The octupole polarizability of a sextic sombrero well, in three dimensions

One particle moves in the 3D continuum with H = −½∇² + V and V = −5r² + 2r⁶. The positive function ψ = exp(−r⁴/2) solves Hψ = Eψ with E = 0, and so is the ground state. For W = r³ P₃(cos θ), bound α = 2⟨Wψ|(H − E)⁻¹|Wψ⟩/⟨ψ|ψ⟩ from both sides, using only averages in ψ. Bounds are rounded outwards. Widths are taken from the printed bounds; other table entries, intermediate steps and diagnostics use unrounded values.

As an exception, percentages come from the printed numbers.

The density ψ² has ⟨r⁴⟩ ≈ 0.750000, ⟨r⁶⟩ ≈ 0.924586 and ⟨r⁸⟩ ≈ 1.31250. With u = rψ′/ψ, ⟨u²r⁴⟩ ≈ 14.4375, ⟨u²r⁶⟩ ≈ 27.0441 and ⟨u²r⁸⟩ ≈ 54.1406, and by parts ⟨2urᵏ⟩ = −(k + 3)⟨rᵏ⟩. The angular factor Y = P₃(cos θ) has mean square 1/7, and −r²∇²Y = 12Y.

For a trial response Fψ, the energy above E is ½⟨|∇F|²⟩, so Hylleraas's principle reads α ≥ ⟨4FW − |∇F|²⟩. With F = f(r)Y this is (1/7)⟨4fr³ − f′² − 12f²/r²⟩. The best multiple of r³ gives Kirkwood's α ≥ (1/7)×1.8492²/15.750 ≈ 0.03101. Adding r⁵ gives the matrix [15.7500, 24.9638; 24.9638, 48.5625] and source v = (1.84917, 2.62500), so f = 0.1713 r³ − 0.03401 r⁵ and α ≥ (1/7)×0.227514 ≈ 0.032501.

From above, take any flow J that carries the induced charge, −∇·(ψ²J) = 2ψ²W. Then ⟨4FW − |∇F|²⟩ = ⟨|J|² − |J − ∇F|²⟩, so α ≤ ⟨|J|²⟩ (Thomson's principle), with no need for a gap. For J = aY r̂ + br∇Y, any a(r) fixes 12b = 2r⁴ + ra′ + (2 + 2u)a, and α ≤ (1/7)⟨a² + 12b²⟩. A purely angular flow gives α ≤ (1/21)⟨r⁸⟩ ≈ 0.06251. For a = cr², the bound is (1/84)[5.25000 − 2×9.24586c + Bc²], with B = 4×14.4375 − 28×0.750000 ≈ 36.7500. At c ≈ 0.2516 it is α ≤ 0.03481. Two terms have B = [36.7500, 58.2489; 58.2489, 106.312] and the source 5v, so a = 0.4249 r² − 0.1094 r⁴ and α ≤ 0.032817.

With n terms on each side (powers 3, 5, 7, 9, … in f, and one lower in a):
n | ms | α ≥ | α ≤ | width/α
1 | 0.7 | 0.0310 | 0.0349 | 12%
2 | 1 | 0.03250 | 0.03282 | 0.98%
3 | 2 | 0.032594 | 0.032625 | 0.095%
4 | 3 | 0.0326007 | 0.0326039 | 0.0098%
6 | 8 | 0.032601340 | 0.032601378 | 0.00012%
8 | 16 | 0.03260134490 | 0.03260134537 | 1.4×10⁻⁶%

Before rounding, the width is exactly ⟨|J − ∇F|²⟩. The flow accounts for 59% of it at n = 1 and 68% at n = 2. Kirkwood's value, 0.0310153, is 4.9% too low. Read backwards with the last row, Unsöld's α ≤ 2⟨W²⟩/Δ limits the gap Δ from E to this channel's spectrum to at most 8.103.